The low levels of Li₂H₅¹⁰⁺ as a piece of the triangular lattice

Nuclei 1–7, of charges 1, 3, 1, 1, 1, 3, 1, are fixed in the xy plane at (0,1), (1,0), (2,1), (3,0), (4,1), (5,0) and (6,1), with x in units of 0.3 and y in units of 0.3√3. An electron in ℝ³, at distances r₁, …, r₇ from them, has H = −½Δ − 1/r₁ − 3/r₂ − 1/r₃ − 1/r₄ − 1/r₅ − 3/r₆ − 1/r₇ in atomic units. Which levels lie below −7.605, and in what order?

Bounds are rounded outwards (lower ones down, upper ones up). Gaps come from the printed bounds.

The point group C₂v makes the sites within {1,7}, {2,6} and {3,5} equivalent. Its 4 symmetry sectors are named here by a function that belongs to each, about the centroid, (s) being the invariant one. The second level of (s) is called 2(s). One s orbital on each of the 7 sites spans 4×(s) and 3×(x), and the 21 p orbitals span 7×(s), 7×(x), 4×(z) and 3×(xz).

The table gives the distances Rᵢⱼ and, from their unrounded values, the potential of the other charges Zⱼ and ⟨H⟩ (rounded up) in each nucleus's own 1s orbital.
site | to 1 | to 2 | to 3 | to 4 | to 5 | to 6 | to 7 | Σ Zⱼ/Rᵢⱼ | 1s energy
1 | 0 | 0.6 | 0.6 | 1.04 | 1.2 | 1.59 | 1.8 | 10.9 | −7.53
2 | 0.6 | 0 | 0.6 | 0.6 | 1.04 | 1.2 | 1.59 | 9.09 | −13.1
3 | 0.6 | 0.6 | 0 | 0.6 | 0.6 | 1.04 | 1.2 | 13.7 | −8.49
4 | 1.04 | 0.6 | 0.6 | 0 | 0.6 | 0.6 | 1.04 | 15.3 | −8.84

By Birman–Schwinger, the levels below −(3.9)²/2 are as many as the eigenvalues above 3.9 of Σ ZᵢPᵢₙ/n, where Zᵢ is site i's charge and Pᵢₙ projects on its shell n of Sturmians (hydrogen orbitals with exponent 3.9) in the inner product of −½Δ + 7.605. Past shell N, replacing 1/n by 0 can only lower that count, and by 1/(N+1) only raise it. The larger count is finite once 11/(N+1) < 3.9, from N = 2 on. Interval arithmetic gives these numbers of levels in each sector, and of states in all:
N | (s) | (x) | (z) | others | states | time
2 | 1–7 | 0–5 | 0–1 | 0–1 | 1–14 | 40 ms
3 | 1–3 | 1–2 | 0–1 | 0 | 2–6 | 40 ms
4 | 2–3 | 1–2 | 1 | 0 | 4–6 | 60 ms
6 | 3 | 1 | 1 | 0 | 5 | 0.2 s
So exactly 5 states, not counting spin, lie below −7.605.

Moving the exponent from 3.9 until a count changes encloses each level E.
level | N=4 (0.2 s) | N=8 (1.0 s) | N=11 (6.1 s) | functions | last gap/(−E)
1(s) | [−15.1, −14.0] | [−14.77, −14.66] | [−14.746, −14.701] | 1019 | 0.3%
2(s) | [−9.64, −8.61] | [−9.309, −9.215] | [−9.289, −9.253] | 1019 | 0.4%
3(s) | [−8.68, −6.64] | [−8.29, −8.15] | [−8.263, −8.221] | 1019 | 0.5%
1(x) | [−13.5, −11.2] | [−12.87, −12.65] | [−12.824, −12.734] | 983 | 0.7%
1(z) | [−8.28, −7.80] | [−8.201, −8.182] | [−8.1979, −8.1937] | 785 | 0.05%
Of 7 pairs of levels in different sectors, these columns order 6, 6 and 7. N = 11 proves 1(s) < 1(x) < 2(s) < 3(s) < 1(z).

The first excitation, to 1(x), costs between 1.87 and 2.02.

With all lengths times 2, N = 11 gives 1(s) in [−9.36, −9.11], 1(x) in [−9.21, −8.91], 2(s) in [−7.05, −6.91], 3(s) in [−6.122, −6.103] and 1(z) in [−5.496, −5.485]. These enclosures don't show that any pair changes order.